Whole electrons as constraints: H₃Se⁺ as the Se–H1 bond stretches, (6e, 6o)

The model geometry is C3v, with these bond lengths in Å: each Se–H 1.48. Angle: H1–Se–H2 93°. From there Se–H1 is set to r = 1.48, 3, 3.7 and 4.7 Å, the pieces moving rigidly. At each point H is the Coulomb Hamiltonian of 6 electrons in the 6 active orbitals of a ¹A′ CASSCF/cc-pVDZ solution, with 15 inner orbitals (11 a′, 4 a″) kept full. This finite model is defined by its integrals in double precision, and its lower bounds say nothing about the continuum.

The active orbitals are rotated to diagonalize their Löwdin population on one side of the bond, A (Se, H2 and H3), assigned to A if that exceeds ½, and made natural within each side. At 4.7 Å, A has orbitals 1, 2, 3, 4 and 5 of these (Cs labels):
1 (a′): σ(Se–H2, Se–H3); Se 4p 61%, H2/H3 1s 36%
2 (a″): σ(Se–H2, Se–H3); Se 4p 53%, H2/H3 1s 44%
3 (a′): Se 4p
4 (a″): σ*(Se–H2, Se–H3); H2/H3 1s 53%, Se 4p 45%
5 (a′): σ*(Se–H2, Se–H3); H2/H3 1s 54%, Se 4p 29%
6 (a′): H1 1s

E(r) is H's lowest singlet eigenvalue, in millihartree (mEh) from −2401.302 hartree, and the stretching energy is E(4.7 Å) − E(1.48 Å). Do the density-matrix lower bounds share out fractions of an electron, and what does it buy to forbid that?

Energy bounds are rounded outwards (lower ones down, upper ones up). The gaps and percentages that follow come from the printed numbers.

⟨H⟩ is linear in the one- and two-electron density matrices (the moments), so its minimum under conditions that every state obeys is a lower bound, here certified in interval arithmetic. The minimizing moments are called the optimum. With annihilators a, occupations n = a†a and their total N, ⟨B†B⟩ ≥ 0 for any linear combination B of monomials aa (D), a†a† (Q) or a†a (G). For aaa (T1) or a†aa (T2), the three-electron terms cancel in ⟨B†B + BB†⟩ ≥ 0. The moments are spin-invariant, and obey the sum rules ⟨X(N − 6)⟩ = ⟨XS_z⟩ = 0 for X = 1 or a†a.

A count K, meaning a sum of occupations with integer coefficients, has integer eigenvalues, so ⟨(K − j)(K − j − 1)⟩ ≥ 0 for every whole j. This cut is linear in the moments. It says that if ⟨K⟩ has the fractional part f, then K's variance is at least f(1 − f), where G only asks for 0.

Full CI gives a numerically exact trial state Ψ, and a stretching energy of 121.526 mEh. Each lower bound below is followed by its gap to the trial energy, as a share of that. N_A counts the active electrons on A, and is listed by its mean and variance (rounded and uncertified).
r | E ≤ | N_A in Ψ | E ≥ by DQG | its N_A | E ≥ by DQG+T1+T2 | its N_A
1.48 Å | −0.286 | 5.142, 0.378 | −3.33 (2.5%) | 5.142, 0.375 | −0.294 (0.0066%) | 5.142, 0.378
3 Å | 111.485 | 5.050, 0.063 | 108.19 (2.7%) | 5.053, 0.067 | 111.469 (0.013%) | 5.050, 0.063
3.7 Å | 119.883 | 5.008, 0.010 | 117.27 (2.2%) | 5.010, 0.012 | 119.874 (0.0074%) | 5.008, 0.010
4.7 Å | 121.240 | 5.000, 0.000 | 118.91 (1.9%) | 5.001, 0.001 | 121.233 (0.0058%) | 5.000, 0.000
At 4.7 Å neither optimum clearly breaks the cut for N_A, but other counts can still be too sharp.

At 4.7 Å, Ψ has the leading weights |221001⟩ 0.968, |111111⟩ 0.012, |201201⟩ 0.0067, |021021⟩ 0.0040 (digits are occupations), and the mean occupations 1.97, 1.97, 1.00, 0.03, 0.03, 1.00. The DQG optimum has 1.97, 1.97, 1.00, 0.03, 0.03, 1.00. A search over coefficients 0 and ±1 now adds, at first one at a time, cuts that are violated by over 0.001 (n with no arrow counts both spins). Each line describes the optimum under the cuts above it, only the first few are shown, and a sum marked ≈ was taken before rounding. From DQG, each line's cut is the best of up to six tried.

From DQG, where E ≥ 118.91:
K = n₁↑ + n₂↑ + n₅↑ has the mean 1.9831 and the variance 0.0143, below 0.9831×0.0169 = 0.0166 (in Ψ, 1.9840 and 0.0170). Imposing ⟨(K − 1)(K − 2)⟩ ≥ 0 gives E ≥ 118.95, with 1.7% of the gap closed.
K = n₁↑ + n₂↑ + n₄↑ + n₅ − n₃ − n₆ has the mean 0.0150 and the variance 0.0110, below 0.0150×0.9850 = 0.0148 (in Ψ, 0.0141 and 0.0152). Imposing ⟨K(K − 1)⟩ ≥ 0 gives E ≥ 118.96, with 2.1% of the gap closed so far.
K = n₁↑ + n₃↑ + n₆↑ − n₃↓ − n₆↓ has the mean 0.9850 and the variance 0.0127, below 0.9850×0.0150 = 0.0148 (in Ψ, 0.9867 and 0.0203). Imposing ⟨K(K − 1)⟩ ≥ 0 gives E ≥ 118.98, with 3.0% of the gap closed so far.
K = n₁↑ + n₂↑ + n₃ + n₄↓ + n₅↓ + n₆ − n₁↓ − n₂↓ − n₅↑ has the mean 2.0168 and the variance 0.0151, below 0.0168×0.9832 = 0.0165 (in Ψ, 2.0160 and 0.0194). Imposing ⟨(K − 2)(K − 3)⟩ ≥ 0 gives E ≥ 119.00, with 3.9% of the gap closed so far.

At 3 Å, the orbitals are 1 [σ(Se–H2, Se–H3), a′], 2 [σ(Se–H2, Se–H3), a″], 3 [Se 4p, a′], 4 [σ*(Se–H2, Se–H3), a″], 5 [σ*(Se–H2, Se–H3), a′] and 6 [H1 1s, a′], with the first 5 on A. Ψ has the leading weights |221001⟩ 0.905, |222000⟩ 0.056, |111111⟩ 0.011, |220002⟩ 0.0077, and the mean occupations 1.97, 1.97, 1.05, 0.03, 0.03, 0.95. The DQG optimum has 1.97, 1.97, 1.05, 0.03, 0.03, 0.95.

From DQG, where E ≥ 108.19:
K = n₁↑ + n₂↑ + n₅↓ has the mean 1.9830 and the variance 0.0150, below 0.9830×0.0170 = 0.0167 (in Ψ, 1.9841 and 0.0164). Imposing ⟨(K − 1)(K − 2)⟩ ≥ 0 gives E ≥ 108.22, with 0.9% of the gap closed.
K = n₁↑ + n₃↑ + n₆↑ has the mean 1.9848 and the variance 0.0126, below 0.9848×0.0152 = 0.0150 (in Ψ, 1.9868 and 0.0142). Imposing ⟨(K − 1)(K − 2)⟩ ≥ 0 gives E ≥ 108.26, with 2.1% of the gap closed so far.

The lower bounds after up to 13 such cuts each (at most 12 a round), with the share of each gap that the cut for N_A alone closes, and that all of them close (– if the search found none violated by over 0.001 at the start, or there was no gap):
r | DQG and cuts | N_A alone | all cuts | DQG+T1+T2 and cuts | N_A alone | all cuts
1.48 Å | −3.31 (2.5%) | – | 0.7% | −0.294 (0.0066%) | – | –
3 Å | 108.27 (2.6%) | – | 2.4% | 111.469 (0.013%) | – | –
3.7 Å | 117.35 (2.1%) | – | 3.1% | 119.874 (0.0074%) | – | –
4.7 Å | 119.00 (1.8%) | – | 3.9% | 121.233 (0.0058%) | – | –

At 4.7 Å, DQG with cuts (5.4 s, the whole search included) is still looser than DQG+T1+T2 without (1.1 s). In this orbital space the stretching energy is at least 118.91 − (−0.286) = 119.196 mEh by DQG, and at least 121.233 − (−0.286) = 121.519 by DQG+T1+T2.